A one-dimensional cluster ABCD with contact forces

The real line holds one particle A of mass 1, one particle B of mass 5, one particle C of mass 1 and one particle D of mass 5. H = Σpᵢ²/2mᵢ + Σgᵢⱼδ(xᵢ − xⱼ) over six pairs (ħ = 1), where g(AB) = −3, g(AC) = −2, g(AD) = −1, g(BC) = −4, g(BD) = −1 and g(CD) = −3. Is ABCD stable, and where is the bottom E of its spectrum?

Decimal bounds, including those on the margin of stability, are rounded outwards (lower ones down, upper ones up). Percentages come from the printed bounds.

A pair of reduced mass μ has the cusp exp(−κ|x|), with κ = −μg: κ(AB) = 3 × 5/6 = 5/2, κ(AC) = 2 × 1/2 = 1, κ(AD) = 1 × 5/6 = 5/6, κ(BC) = 4 × 5/6 = 10/3, κ(BD) = 1 × 5/2 = 5/2 and κ(CD) = 3 × 5/6 = 5/2. So AB is bound at −½ × 5/2 × 3 = −15/4, AC is bound at −½ × 1 × 2 = −1, AD is bound at −½ × 5/6 × 1 = −5/12, BC is bound at −½ × 10/3 × 4 = −20/3, BD is bound at −½ × 5/2 × 1 = −5/4 and CD is bound at −½ × 5/2 × 3 = −15/4.

Hall–Post: the internal kinetic energy is the sum of the pairs' relative ones with weights (mᵢ + mⱼ)/12, and each weight divides that pair's energy. That gives E ≥ −(15/4)/(1/2) − 1/(1/6) − (5/12)/(1/2) − (20/3)/(1/2) − (5/4)/(5/6) − (15/4)/(1/2) = −110/3 ≥ −36.6667.

Barta: E is at least the least Hψ/ψ of any positive ψ. The product ψ of the six cusps cancels every δ, and decays in each gap at the rate a = Σκ of the pairs spanning it. With vᵢ = −∂ᵢ ln ψ/mᵢ, the twelve orderings up to reflection have
ordering | a | v | Hψ/ψ = −Σ½mv² | probability
ABCD | 13/3, 23/3, 35/6 | −13/3, −2/3, 11/6, 7/6 | −187/12 | 0.1319
ABDC | 13/3, 23/3, 41/6 | −13/3, −2/3, 1/6, 41/6 | −407/12 | 0.1126
ACBD | 13/3, 55/6, 35/6 | −13/3, −29/6, 2/3, 7/6 | −307/12 | 0.1103
ACDB | 13/3, 55/6, 25/3 | −13/3, −29/6, 1/6, 5/3 | −337/12 | 0.0772
ADBC | 13/3, 17/2, 41/6 | −13/3, −5/6, 1/3, 41/6 | −139/4 | 0.1015
ADCB | 13/3, 17/2, 25/3 | −13/3, −5/6, 1/6, 5/3 | −217/12 | 0.0833
BACD | 25/3, 23/3, 35/6 | −5/3, 2/3, 11/6, 7/6 | −49/4 | 0.0686
BADC | 25/3, 23/3, 41/6 | −5/3, 2/3, 1/6, 41/6 | −367/12 | 0.0585
BCAD | 25/3, 17/2, 35/6 | −5/3, −1/6, 8/3, 7/6 | −167/12 | 0.0618
BDAC | 25/3, 55/6, 41/6 | −5/3, −1/6, 7/3, 41/6 | −397/12 | 0.0490
CABD | 41/6, 55/6, 35/6 | −41/6, −7/3, 2/3, 7/6 | −367/12 | 0.0699
CBAD | 41/6, 17/2, 35/6 | −41/6, −1/3, 8/3, 7/6 | −367/12 | 0.0754
The least value, in ADBC, proves E ≥ −139/4 = −34.7500. The probabilities go as 1/Πa, and averaging with their unrounded values gives E ≤ −25.4528.

The v need not be a gradient. Squaring ∂ᵢ + mᵢvᵢ proves E ≥ −max Σ½mv² whenever the separation speeds of two neighbours, before and after their exchange, add up to at least −2g: 6 for AB, 4 for AC, 2 for AD, 8 for BC, 2 for BD and 6 for CD. The optimum rounds to this, with v reversed and negated in mirror images.
ordering | v | Σ½mv²
ABCD | −4.87, −1.28, 1.57, 1.95 | 26.69315
ABDC | −4.04, −0.64, 0.26, 5.88 | 26.641
ACBD | −4.72, −4.58, 0.57, 1.29 | 26.5999
ACDB | −4.5, −4.55, 0.27, 1.55 | 26.66475
ADBC | −3.77, −0.77, 0.33, 5.95 | 26.5622
ADCB | −4.42, −1.32, −0.14, 2.24 | 26.678
BACD | −2.4, 0.01, 1.47, 2.1 | 26.5055
BADC | −1.84, 0.76, 0.51, 5.88 | 26.69025
BCAD | −2.42, 0.33, 2.87, 1.77 | 26.64615
BDAC | −1.48, −0.16, 2.09, 6.14 | 26.57385
CABD | −6.25, −2.39, 0.52, 1.2 | 26.6633
CBAD | −5.94, −0.69, 2.4, 1.4 | 26.61205
In ABDC, for instance, AB has 3.4 + 2.6 = 6 with BADC, BD has 0.9 + 1.1 = 2 with ADBC and DC has 5.62 + 0.38 = 6 with ABCD. Hence E ≥ −26.69315.

For an upper bound, let the rate in a gap depend freely on the two groups that it separates: a = 4.3 for A–BCD, 9.3 for B–ACD, 6.2 for C–ABD, 7.2 for D–ABC, 8.8 for AB–CD, 8.9 for AC–BD and 9.3 for AD–BC.
ordering | probability | v | Σ½mv² | contacts Σga
ABCD | 0.1104 | −4.3, −0.9, 1.6, 1.44 | 17.73 | −12.9 − 35.2 − 21.6 = −69.7
ABDC | 0.1282 | −4.3, −0.9, 0.52, 6.2 | 31.17 | −12.9 − 8.8 − 18.6 = −40.3
ACBD | 0.1092 | −4.3, −4.6, 0.34, 1.44 | 25.30 | −8.6 − 35.6 − 7.2 = −51.4
ACDB | 0.0845 | −4.3, −4.6, −0.08, 1.86 | 28.49 | −8.6 − 26.7 − 9.3 = −44.6
ADBC | 0.1213 | −4.3, −1, 0.62, 6.2 | 31.93 | −4.3 − 9.3 − 24.8 = −38.4
ADCB | 0.0809 | −4.3, −1, 0, 1.86 | 20.39 | −4.3 − 27.9 − 37.2 = −69.4
BACD | 0.0511 | −1.86, 0.5, 1.6, 1.44 | 15.24 | −27.9 − 17.6 − 21.6 = −67.1
BADC | 0.0593 | −1.86, 0.5, 0.52, 6.2 | 28.67 | −27.9 − 8.8 − 18.6 = −55.3
BCAD | 0.0483 | −1.86, 0, 2.1, 1.44 | 16.04 | −37.2 − 18.6 − 7.2 = −63
BDAC | 0.0586 | −1.86, 0.08, 2.7, 6.2 | 31.53 | −9.3 − 8.9 − 12.4 = −30.6
CABD | 0.0757 | −6.2, −2.7, 0.34, 1.44 | 28.34 | −12.4 − 26.7 − 7.2 = −46.3
CBAD | 0.0725 | −6.2, −0.62, 2.1, 1.44 | 27.57 | −24.8 − 27.9 − 7.2 = −59.9
The unrounded entries give E ≤ −26.0131, and sums of 3, 8 and 24 such functions give −26.1205, −26.1722 and −26.2051 (1.1 s).

Against E ≤ −26.2051, relative gaps are 40% for Hall–Post, 33% for Barta and 1.6% for the unrounded v, whose bound is −26.6289 (30 ms). Uncertified, the optimum's multipliers (and the trial state) give probability 0.146 (0.133) to ABDC, 0.138 (0.126) to ADBC and 0.107 (0.107) to ACBD, the trial state's three likeliest orderings, while ⟨δ⟩ is 3.44 (3.44) for AB, 2.68 (2.60) for AC, 2.77 (2.78) for AD, 4.52 (4.39) for BC, 4.46 (4.76) for BD and 4.09 (3.90) for CD.

The same bound on the fragments gives thresholds of at least −16.1527 for A + BCD, at least −14.1380 for D + ABC, −15/2 for AB + CD, −85/12 for AD + BC, at least −6.7608 for C + ABD, at least −6.3970 for B + ACD and −9/4 for AC + BD. So ABCD is stable, by at least 10.0524, or about 38% of |E|.